LiH³⁺ at a bond length of 6, lowest π state: a short moment bootstrap, with its complete proof

An electron moves around two fixed nuclei on the z axis: A, of charge 3, at z = −3, and B, of charge 1, at z = 3. Its distances are a from A and b from B. E is the lowest level with angular momentum 1 about the z axis. In atomic units, without the constant Coulomb energy between A and B,
  H = −∇²/2 + V, with V = −3/a − 1/b.
A large variational calculation gives a computed E, which guides the searches but is not used in the proofs. The task is to bound E from both sides without a basis set, by a proof that can be checked by hand.

Use the prolate spheroidal coordinates λ = (a + b)/6 and μ = (a − b)/6, and let p = λ² − μ², so that λ ≥ 1, −1 ≤ μ ≤ 1 and V = 2μ/(3p) − 4λ/(3p). The lowest state is unique and has no nodes beyond those that its symmetry forces, so it is χ times a function of λ and μ, where χ = x + iy. As ∇²χ = 0, ∇²(χf) = χΔf, where Δf = ∇²f + 2∇χ·∇f/χ. Then
  |∇λ|² = (λ² − 1)/(9p), |∇μ|² = (1 − μ²)/(9p), ∇λ·∇μ = 0, Δλ = 4λ/(9p), Δμ = −4μ/(9p).

Let ψ be the lowest state, ⟨X⟩ the mean of X with weight |ψ|², and g = ∇ ln(ψ/χ). For any function f, ⟨f(H − E)⟩ = 0, which after integrating by parts reads
  ⟨f|g|²/2 + f(V − E) − Δf/4⟩ = 0.
For any vector field Y, integrating by parts gives
  ⟨Y·g + div Y/2⟩ = 0,
where div includes the weight |χ|², so that div(h∇v) = ∇h·∇v + hΔv. Here Y and ∇f must stay bounded near the charges, have no jumps, and grow at most like a power, so that no boundary term is left. The bootstrap keeps a few of these identities, forgets that they come from a wave function, and allows any probability distribution of the configuration and of g that satisfies them. The bound is the lowest energy of any allowed distribution. An identity that this distribution already satisfies can't improve it alone. One that it violates may not either, if other distributions tie with it. To prove a bound, add the identities with multipliers, so that f and Y become sums. Completing the square in g gives
  ⟨f(V − E) − Δf/4 + div Y/2 − |Y|²/(2f)⟩ ≤ 0, provided that f ≥ 0.
So if the function in these brackets is nowhere negative with E₀ in place of E, then (E − E₀)⟨f⟩ ≥ 0, and E ≥ E₀. “Proved” means that this was verified rigorously for all configurations by Bernstein subdivision. Proved bounds are rounded outwards, the window comes from the printed bounds, and its percentage is rounded up. Limits are for ε → 0⁺, and a vanishing probability can still add to a mean that is large there. The distributions are rounded, so they meet even the kept identities only to within about 3% of their terms.

Each round scans a list of 18 simple identities for single additions, taking each f with its matching Y. It also looks for groups, by adding all the identities up to some degree and, if they gain, dropping the least useful in turn. It sets aside additions that gain too little, are numerically doubtful, or would bring more than 6 new identities or 11 in all. Of the rest it keeps the one with the largest estimate of ln(old gap/new gap)/(n + 1), even if another has a better bound. Here n is the number of identities added, and the gap is to the computed E. Any other additions shown are picked afterwards, and only if their bounds are worse and don't nearly tie. The tests on the distributions also come afterwards, and play no part in the choice.

Start with (1) and (2):
  (1) f = 1: ⟨|g|²⟩/2 + 2⟨μ/p⟩/3 − 4⟨λ/p⟩/3 − E = 0.
  (2) Y = ∇λ: ⟨∇λ·g⟩ + 2⟨λ/p⟩/9 = 0.
With f = 1 and Y = 9∇λ, E ≥ −4.5 is proved.
The allowed distribution with the lowest energy is about this one (computed), which no wave function has:
  probability 1 at λ = 1/ε + 1, μ = 0 (far away, in the midplane), with g = −9∇λ
  probability 9ε at λ = 1, μ = ε − 1 (at A), with g = −9∇λ

Round 1. Some of the candidate identities, tested on this distribution with E = −4.5:
  (3) Y = μ∇μ: ⟨μ∇μ·g⟩ + ⟨1/p⟩/18 − 5⟨μ²/p⟩/18 = 0.
    Here the left side is 0 + 0.25 − 1.25 ≈ −1.00.
  (4) Y = ∇μ: ⟨∇μ·g⟩ − 2⟨μ/p⟩/9 = 0.
    Here the left side is 0 + 1.00 ≈ 1.00.
  (5) f = λ: ⟨λ|g|²⟩/2 − ⟨λ/p⟩/9 − 4⟨λ²/p⟩/3 + 2⟨λμ/p⟩/3 − E⟨λ⟩ = 0.
    Here the left side tends to +∞.
  (6) Y = λ∇λ: ⟨λ∇λ·g⟩ + 5⟨λ²/p⟩/18 − ⟨1/p⟩/18 = 0.
    Here the left side tends to −∞.
Adding identities to those kept so far would give (computed):
  (3): E ≥ −1.4
  (4): E ≥ −2.0
  (5) and (6): E ≥ −4.2
Keep (3). The optimum is near f = 1 and Y = 4.84∇λ − 5μ∇μ.
The search goes on, and adds identities in two more rounds. A short proof is then sought for each round in turn, from the last back, and this is the latest round that gives one. The best bound proved along the way, by Bernstein subdivision, is E ≥ −1.28963, with f = 1 − 0.5309μ + 0.012λ² − 0.3834μ² and Y = (4.3805 + 0.279λ − 2.45μ − 1.844μ²)∇λ + (3.861 − 3.3401μ − 1.9μ²)∇μ.

For a short proof, settle for E₀ = −1.42. Try larger and larger scales for the multipliers, rounding them to whole numbers one at a time and optimizing the rest again. The shortest proof found has f = 8 and Y = 39∇λ − 40μ∇μ. Then
  Δf = 0
  div Y = −4(10 − 39λ − 50μ²)/(9p)
  |Y|² = 169(λ² − 1)/p + 1600μ²(1 − μ²)/(9p)
  U = f(V − E₀) − Δf/4 + div Y/2 = 2(1278p − 25(10 + 9λ − 24μ − 50μ²))/(225p)
No term of f is negative, so it remains to show that 2fU ≥ |Y|². Multiply by D = 225(λ² − μ²), which is positive:
  2DU = −1000 − 900λ + 2400μ + 5112λ² − 112μ²
  D|Y|² = −38025 + 38025λ² + 40000μ² − 40000μ⁴
  N = D(2fU − |Y|²) = 30025 − 7200λ + 19200μ + 2871λ² − 40896μ² + 40000μ⁴
N/(Df²) is lowest near λ = 1.4, μ = −0.81, so try simple squares, including some that are small there, along with factors that can't be negative in any configuration, and choose among them by linear programming:
  N = 4408(2 − 3μ²)² + 76(7 − 5λ)² + 480(4 + 5μ)² + 940(λ − 1)² + 49 + 31λ² + 328μ⁴
In the final forms, every term is a product of squares and of factors that are nonnegative in the allowed ranges, so N ≥ 0 everywhere, and E ≥ −1.42.

For an upper bound, try ψ = χP exp(−S), with S = αλ and P a polynomial. With the parameters optimized (computed), a constant polynomial gives −0.798. Add up to three more terms, one at a time, for as long as each closes at least 5% of the gap to the computed E and leaves the working short.
For the first of them, 10 candidates are tried. The best, and a few of those that do clearly worse, would give:
  λ: −0.799
  μ: −0.995
  μ²: −0.849
  λμ²: −0.848
Keep μ.
The other nine are tried for the next term, and are listed in the same way:
  λ²: −0.995
  μ²: −1.155
  λμ²: −1.150
  λ: −0.995
Keep μ².
The other eight are tried for the next term, and are listed in the same way:
  μ³: −1.244
  λ²μ²: −1.155
  λ: −1.155
Keep μ³.

Take S = 9λ/2 and P = 1 − 4μ + 28μ² − 31μ³. By the variational principle E ≤ ⟨WP² + |∇P|²/2⟩/⟨P²⟩, where ⟨X⟩ is now the mean of X with weight |χ|² exp(−2S). Here
  W = V + ΔS/2 − |∇S|²/2 = (27 − 8λ + 16μ − 27λ²)/(24p)
  P² = 1 − 8μ + 72μ² − 286μ³ + 1032μ⁴ − 1736μ⁵ + 961μ⁶
  |∇P|²/2 = (16 − 448μ + 3864μ² − 9968μ³ + 4769μ⁴ + 10416μ⁵ − 8649μ⁶)/(18p)
The volume element times |χ|² is proportional to (1 − μ²)(λ² − 1)(λ² − μ²), with μ from −1 to 1 and λ from 1 to ∞. Every integrand is then a polynomial times exp(−kλ), and the integrals Aₙ of λⁿ exp(−kλ) obey Aₙ = A₀ + nAₙ₋₁/k.
With the exact means, ⟨P²⟩ ≈ 109.04 and ⟨WP² + |∇P|²/2⟩ ≈ −135.48, which proves E ≤ −1.242.

Together, −1.42 ≤ E ≤ −1.242, a window of 0.178. The continuum for this symmetry starts at 0, so the state is bound, and the window is at most 15% of its binding energy.